Bounds on the pair-binding energy of a seven-site cluster with 13 bonds in the attractive Hubbard model

The seven sites have one orbital each, and the 13 bonds are 1–2–3–4–5–6, 1–3, 1–4, 1–5, 2–4, 2–5, 3–5, 4–6 and 5–7. The Hamiltonian is H = −t Σ hᵢⱼ + Σ εᵢnᵢ + U Σ nᵢ↑nᵢ↓, where hᵢⱼ = Σσ (c†ᵢσ cⱼσ + h.c.) hops along a bond. Here t = −1 and U = −8, so energies are in units of |t|. The site energy εᵢ is 1 on sites 1, 2 and 3, and 0 elsewhere.

E(N) is the lowest energy of this finite lattice model with N electrons and any spin. We bound Δ = E(8) + E(6) − 2E(7).

Bounds are rounded outwards (lower ones down, upper ones up). Differences and percentages come from the printed numbers.

The one-electron levels are −1.795, −1.258, 0 (twice), 0.293, 0.941 and 4.819, so seven free electrons leave an open shell, with three in the two orbitals at 0.

energy | N = 6 | N = 7 | N = 8 | second difference
free electrons | −6.106 | −6.106 | −6.106 | 0.000
least interaction energy | −24 | −24 | −32 | −8
best determinant found (upper bounds) | −25.672 | −27.113 | −33.178 | −4.624
Lanczos vector (upper bounds) | −25.927 | −27.256 | −33.280 | −4.695

The Lanczos vectors have spins 0, 1/2 and 0. To prove Δ < 0, a lower bound on E(7) must exceed the mean of its neighbours' upper bounds, −29.6035. For each N we minimize ⟨H⟩ over moments for which ⟨A†B⟩ is a positive semidefinite matrix and ⟨A†(Σnᵢ − N)⟩ = 0, averaging over the six permutations of the sites that preserve H, and verify the dual solution in interval arithmetic. For N = 7 every multiplet has a member with total Sᶻ = ½, so that is fixed too. Rung 0 draws A and B from 1, cᵢσ, nᵢ, nᵢ↑nᵢ↓, cᵢ↑cᵢ↓ and the spins Sᵢ, and each later rung adds a family, all together with adjoints, spin-rotated images and i ↔ j.

rung | added | most moments | seconds | E(6) ≥ | E(7) ≥ | E(8) ≥ | Δ ≥ | Δ ≤
0 | – | 155 | 0.09 | −30.107 | −30.107 | −38.107 | −13.702 | 1.007
1 | nᵢ↓cᵢ↑ on the 7 sites | 219 | 0.1 | −26.274 | −27.917 | −33.721 | −5.483 | −3.373
2 | c†ⱼ↓cᵢ↑cᵢ↓ on the 13 bonds | 530 | 0.4 | −26.085 | −27.445 | −33.487 | −5.060 | −4.317
3 | nᵢcⱼ↑ on the 13 bonds | 884 | 1.5 | −25.940 | −27.268 | −33.288 | −4.716 | −4.671
4 | c†c and cc on all 21 pairs (the D, Q and G conditions) | 1253 | 3.5 | −25.936 | −27.262 | −33.285 | −4.709 | −4.683

Rung 1 is the first to prove Δ < 0, so no chemical potential makes N = 7 the ground state. Moving one electron between two separate copies that hold 7 each lowers their total energy by 4.683 to 4.709. Rung 3 shows that the determinants' −4.624 is too high. The last brackets on the three energies are 0.009, 0.006 and 0.005 wide, which makes that on Δ 0.026 wide, or 0.55% of the trial states' |Δ|.

Rung 4 gives these bounds when it is told less about the sector. With only the mean number fixed, it admits an equal mixture of 6 and 8 electrons, so no list of operators could prove Δ < 0.

rung 4 with | E(6) ≥ | E(7) ≥ | E(8) ≥ | Δ ≥ | Δ ≤
no condition on Sᶻ | −25.936 | −29.579 | −33.285 | −4.709 | −0.049
only ⟨Σnᵢ⟩ = N | −25.938 | −29.626 | −33.286 | −4.712 | 0.045

These are some of the last rung's uncertified moments, with the symmetry-averaged trial states' in brackets.

moment | N = 6 | N = 7 | N = 8
⟨n₁⟩ | 0.044 (0.040) | 0.063 (0.055) | 0.128 (0.122)
⟨n₄⟩ | 1.737 (1.739) | 1.677 (1.680) | 1.860 (1.863)
⟨n₅⟩ | 1.546 (1.554) | 1.524 (1.528) | 1.827 (1.831)
⟨n₆⟩ | 0.711 (0.687) | 1.705 (1.713) | 1.940 (1.949)
⟨n₇⟩ | 1.873 (1.898) | 1.905 (1.913) | 1.990 (1.992)
Σ⟨nᵢ↑nᵢ↓⟩ | 2.812 (2.813) | 2.937 (2.938) | 3.865 (3.866)

Around other electron numbers, rung 4 gives:

N | E(N) ≥ | E(N) ≤ | Δ ≥ | trial Δ | Δ ≤
3 | −11.048 | −11.045 | – | – | –
4 | −18.137 | −18.132 | 5.713 | 5.750 | 5.760
5 | −19.503 | −19.469 | −5.135 | −5.121 | −5.053
6 | −25.936 | −25.927 | 5.089 | 5.129 | 5.147
7 | −27.262 | −27.256 | −4.709 | −4.695 | −4.683
8 | −33.285 | −33.280 | 4.979 | 5.056 | 5.066
9 | −34.319 | −34.248 | −4.944 | −4.932 | −4.790
10 | −40.155 | −40.148 | 4.805 | 4.885 | 4.899
11 | −41.172 | −41.163 | – | – | –